The fourth [3,1]S level of four electrons on a many-valley donor of charge 10, by projecting the repulsion

In an isotropic effective-mass model, four electrons with spin and valley labels are bound to a fixed charge Z = 10. In the continuum and in effective hartree, H = Σᵢ(pᵢ²/2 − 10/rᵢ) + Σᵢ<ⱼ 1/rᵢⱼ. The sector [3,1]S has an orbital function of Young symmetry [3,1] (three electrons can share an orbital, but not four), L = 0 and even parity, with multiplets at E₁ ≤ E₂ ≤ …. Enclose E₄.

Bounds and ranges are rounded outwards (lower ends down, upper ends up), with the blocks' levels rounded down. The shares kept and each step's gap come from the printed numbers.

Without repulsion the orbitals lie at −50/n², and [3,1]S begins with 1s³2s at −162.5; 1s³3s at −155.556; 1s³4s at −153.125; 1s³5s at −152; 1s³6s at −151.389. So E₄ ≥ −152. As Z → ∞ the fourth level becomes 1s³5s. The hydrogenic Slater integrals of 1s³5s, in units of Z, are F⁰ = 5/8 for 1s²; F⁰ = 756167/20155392, G⁰ = 0.001177 for 1s5s.

For a projector P on pair functions, Cauchy–Schwarz gives 1/r₁₂ ≥ P(P r₁₂ P)⁻¹P (Bazley). With a single function this replaces ⟨1/r₁₂⟩ by 1/⟨r₁₂⟩. At Z = 10 the six pairs of 1s³5s [3,1]S are:
pair | number | ⟨1/r₁₂⟩ | ⟨r₁₂⟩ | share kept
1s² [2]S | 3 | F⁰ = 6.250 | 0.2188 | 73%
1s5s [1,1]S | 2 | F⁰ − G⁰ = 0.3634 | 3.754 | 73%
1s5s [2]S | 1 | F⁰ + G⁰ = 0.3869 | 3.754 | 69%
Summed over pairs, that keeps 14.5 of a repulsion of 19.9.

Let P cover all pairs from 1s–5s, so that an electron outside this set feels no repulsion. Lower all omitted orbitals of each l to the first of them, written for instance ≥6s (Fox). This comparison Hamiltonian splits into blocks. The inner block, with all four in the set, has 105 states, starting at −143.237, −138.886, −137.459 and −136.706. The others have infinitely degenerate levels. Here are the lowest few, one for each symmetry of the core, which is named by its largest component:
1s³ [3]S + ≥6s: −135.750 − 50/36 ≥ −137.139
1s² [2]S + ≥2p, ≥2p: −95.238 − 50/4 − 50/4 ≥ −120.238
The first undercuts −136.706, so E₄ ≥ −137.139.

Next we add hydrogenic shells or compact orbitals r^(l+j) exp(−20r), j = 0, 1, …, whose one-electron levels are also replaced by lower bounds. Compact (1,1) means one s and one p in all. At each step E₄ lies above the lesser of the two block columns, and below full CI in the same orbitals, all verified in interval arithmetic. Gaps are relative to 18.922, the best CI energy's rise above −152, and times leave out the integrals and the other moves.
step | added | states | inner block's fourth level | lowest other block | CI | gap | seconds | other moves tried, and their gaps
1 | 1s–5s | 105 | −136.706 | [3]S + ≥6s at −137.139 | −131.557 | 30% | 0.07 | –
2 | compact (1,1) | 246 | −134.275 | [3]S + ≥6s at −134.701 | −131.778 | 15% | 0.07 | 6s–7s: 22%
3 | 6s–7s | 694 | −134.372 | [3]S + ≥8s at −134.086 | −132.852 | 8.0% | 0.1 | compact (2,2,1): 11%
4 | compact (2,2,1) | 1446 | −133.708 | [3]S + ≥8s at −133.426 | −133.015 | 3.7% | 0.6 | 8s: 8.0%
5 | compact (3,3,2,1) | 3527 | −133.500 | [3]S + ≥8s at −133.225 | −133.058 | 2.3% | 1.1 | 8s: 3.6%; 2p: 3.6%
6 | compact (5,4,3,2) | 10048 | −133.404 | [3]S + ≥8s at −133.138 | −133.072 | 1.8% | 2.6 | 8s: 2.3%; 2p: 2.3%
7 | compact (7,6,5,4,3) | 58553 | −133.306 | [3]S + ≥8s at −133.043 | −133.078 | 1.2% | 30 | 8s: 1.7%; 2p: 1.7%
Step 3 moves the limiting block's ≥6s to ≥8s, worth 50(1/36 − 1/64) = 0.608, and the bound, now set by the inner block, gains 0.329. Thus −133.306 ≤ E₄ ≤ −133.078, from step 7.

These diagnostics are uncertified, and use unrounded values. The last CI state's repulsion of 18.0 comes mainly from the pair symmetries below. The fourth column is the share that the projection misses in each step's own CI state. The last is how far the fourth inner level, whichever state that then is, falls if this symmetry's repulsion is dropped.
symmetry | pairs | repulsion | missed at steps 1–7 | fall
[2]S | 4.00 | 17.4 | 24%, 6.9%, 5.8%, 3.0%, 2.2%, 1.7%, 1.2% | 18.0
[1,1]S | 2.00 | 0.525 | 30%, 19%, 2.0%, 1.1%, 0.63%, 0.36%, 0.26% | 0.603
In all 0.21 is missed, 99% of it in [2]S pairs, against a last gap of 0.228. Traces aside, the CI state (in brackets, the inner block's) has 3.999 (3.999) s electrons, and in unscreened orbitals it includes 61% (52%) 1s³6s, 26% (33%) 1s³5s, 8.9% (9.6%) 1s³4s and 2.2% (2.2%) 1s³3s.

The [3,1]S continuum starts at the lowest [3]S level of three electrons, which a separate calculation puts in [−132.06, −132.05]. So E₄ is bound by 1.01 to 1.26. Step 7's other eigenvalues put E₁ in [−139.327, −139.086], E₂ in [−135.255, −135.020] and E₃ in [−133.912, −133.679]. With the inner block's next level in place of its fourth, the lower bound on E₅ first clears −133.078 at step 7, with −133.043, which proves E₅ − E₄ ≥ 0.035.

Beyond first order, Δ = E₄ + (38/25)Z² − 1.98637Z lies in [−1.170, −0.941]. Projection and CI at other charges give:
Z = 6 (1s–9s + 25 compact): E₄ in [−43.860, −43.748], Δ in [−1.059, −0.946]
Z = 18 (1s–6s + 25 compact): E₄ in [−458.160, −457.615], Δ in [−1.435, −0.889]